Enclosing the natural occupation numbers of HCBr

HCBr lies in the yz plane, with z pointing from C to Br and H on the +y side. It has C–H = 1.12 Å, C–Br = 1.87 Å and ∠HCBr = 101°. Ĥ is the Coulomb Hamiltonian of 12 electrons (30 more are frozen) in 9 orbitals: 12a′² 13a′² 14a′² 15a′² 5a″² 16a′² of Hartree–Fock (RHF) in cc-pVDZ, and the 3 virtual combinations closest to the STO-3G space. Its rounded integrals define a finite-basis problem, not the continuum one. Energies are in mEh, with totals counted from E(RHF) = −2610.707 Eh. The Fock levels are 12a′ −1087 (72% on Br), 13a′ −833 (46% on C), 14a′ −566 (43% on C), 15a′ −473 (64% on Br), 5a″ −457 (91% on Br), 16a′ −376 (49% on Br), 6a″ 127 (91% on C), 17a′ 304 (59% on C) and 18a′ 561 (53% on H). Percentages are uncertified weights of orbitals on atoms and, below, of vectors in excitations i → a of the RHF determinant (only the largest are listed).

ψ is the lowest of 1316 ¹A′ states (in Cs), and n₁ ≥ … ≥ n₉ are the eigenvalues of its spin-summed one-electron density matrix. Given sharp floors L under its energy and β under the next level, bound them from the energies E and occupations of trial states φ: the normalized Møller–Plesset wavefunctions through a given order. Bounds are rounded outwards. Widths are taken from the printed bounds; other table entries, intermediate steps and diagnostics use unrounded values.

As an exception, sums of occupations come from their rounded bounds. The margin (±) from Weyl's inequality is rounded up.

The second ¹A′ level (73% 5a″ → 6a″), rounded down, is β = 191. A verified Cholesky factorization of Ĥ − β plus a rank-one term proves that only ψ lies below it (this step needs the whole matrix, and is not timed below). A converged Temple bound gives L ≈ −67.3762. By Eckart, the angle between φ and ψ has sin²θ ≤ (E − L)/(β − L). Half of any orbital's occupation is a probability, sin²α, and no measurement separates two states by more than their angle, so α moves by at most θ. By min–max this holds for each n_k.

Order 2 lies 3.3423 above L, so θ ≤ arcsin √(3.3423/258.376) ≈ 0.1140. Its n₇ = 0.0312 has α = 0.1252, so ψ's lies between 2 sin²(0.1252 − θ) and 2 sin²(0.1252 + θ), in [0.0002, 0.1123]. Its n₆ = 1.9711 has α = 1.4503, so ψ's lies between 2 sin²(1.4503 − θ) and 2 sin²(1.4503 + θ), in [1.892, 2]. Weyl's inequality with the trace distance gives only n₇ = 0.0312 ± 0.228, which does not even prove it positive. The last column divides by the uncertified true n₇ = 0.0620.
φ | dimension | ms to find φ | E − L | θ ≤ | true θ (uncertified) | n₆ of φ | of ψ | n₇ of φ | of ψ | width/n₇
RHF | 1 | <0.1 | 67.4 | 0.536 | 0.26 | 2 | [1.478, 2] | 0 | [0, 0.522] | 8.4
order 1 | 106 | 2 | 12.1 | 0.218 | 0.14 | 1.9816 | [1.809, 2] | 0.0211 | [0, 0.199] | 3.2
order 2 | 891 | 3 | 3.34 | 0.114 | 0.077 | 1.9711 | [1.892, 2] | 0.0312 | [0.0002, 0.1123] | 1.8
order 3 | 1316 | 4 | 1.13 | 0.0662 | 0.048 | 1.9626 | [1.918, 1.990] | 0.0440 | [0.013, 0.092] | 1.3
order 4 | 1316 | 5 | 0.427 | 0.0407 | 0.029 | 1.9577 | [1.931, 1.978] | 0.0497 | [0.027, 0.079] | 0.84
order 6 | 1316 | 6 | 0.0721 | 0.0168 | 0.012 | 1.9520 | [1.941, 1.962] | 0.0570 | [0.046, 0.069] | 0.37
order 8 | 1316 | 8 | 0.0145 | 0.00750 | 0.0054 | 1.9497 | [1.9449, 1.9543] | 0.0599 | [0.054, 0.066] | 0.19

With order 8's θ ≤ 0.00750:
occupation | φ's natural orbital | in φ | α | in ψ
n₁ | 46% 15a′ | 1.9996 | 1.5560 | [1.99900, 1.99990]
n₂ | 75% 12a′ | 1.9994 | 1.5539 | [1.9988, 1.9999]
n₃ | 100% 5a″ | 1.9797 | 1.4698 | [1.9765, 1.9826]
n₄ | 68% 13a′ | 1.9774 | 1.4643 | [1.9741, 1.9805]
n₅ | 75% 14a′ | 1.9698 | 1.4476 | [1.9660, 1.9734]
n₆ | 51% 16a′ | 1.9497 | 1.4115 | [1.9449, 1.9543]
n₇ | 100% 6a″ | 0.0599 | 0.1739 | [0.054, 0.066]
n₈ | 99% 17a′ | 0.0399 | 0.1417 | [0.0358, 0.0442]
n₉ | 99% 18a′ | 0.0246 | 0.1112 | [0.0214, 0.0281]

The weak occupations, from n₇ on, add up to [0.111, 0.139], while 12 less the others gives [0.109, 0.141]. Between 0.02 and 1.98, a common rule for choosing active orbitals, lie n₅ to n₉, and n₃ and n₄ remain undecided. Lowering L by 0.1 would widen n₇ to [0.046, 0.076], by 1 to [0.024, 0.110] and by 10 to [0, 0.260].

Varying C–Br, with new orbitals, order 8 gives:
C–Br | E − L | β − L | θ ≤ | n₆ of φ | of ψ | n₇ of φ | of ψ
1.60 Å | 0.00576 | 293 | 0.00444 | 1.9642 (16a′) | [1.9617, 1.9665] | 0.0527 (6a″) | [0.0498, 0.0556]
1.87 Å | 0.0145 | 258 | 0.00750 | 1.9497 (16a′) | [1.9449, 1.9543] | 0.0599 (6a″) | [0.054, 0.066]
2.20 Å | 1.03 | 176 | 0.0765 | 1.9260 (15a′) | [1.857, 1.973] | 0.0720 (17a′) | [0.026, 0.140]
2.50 Å | 25.2 | 125 | 0.467 | 1.8862 (15a′) | [1.156, 2] | 0.1181 (17a′) | [0, 0.853]
3.00 Å | – | – | no bound | – | – | – | –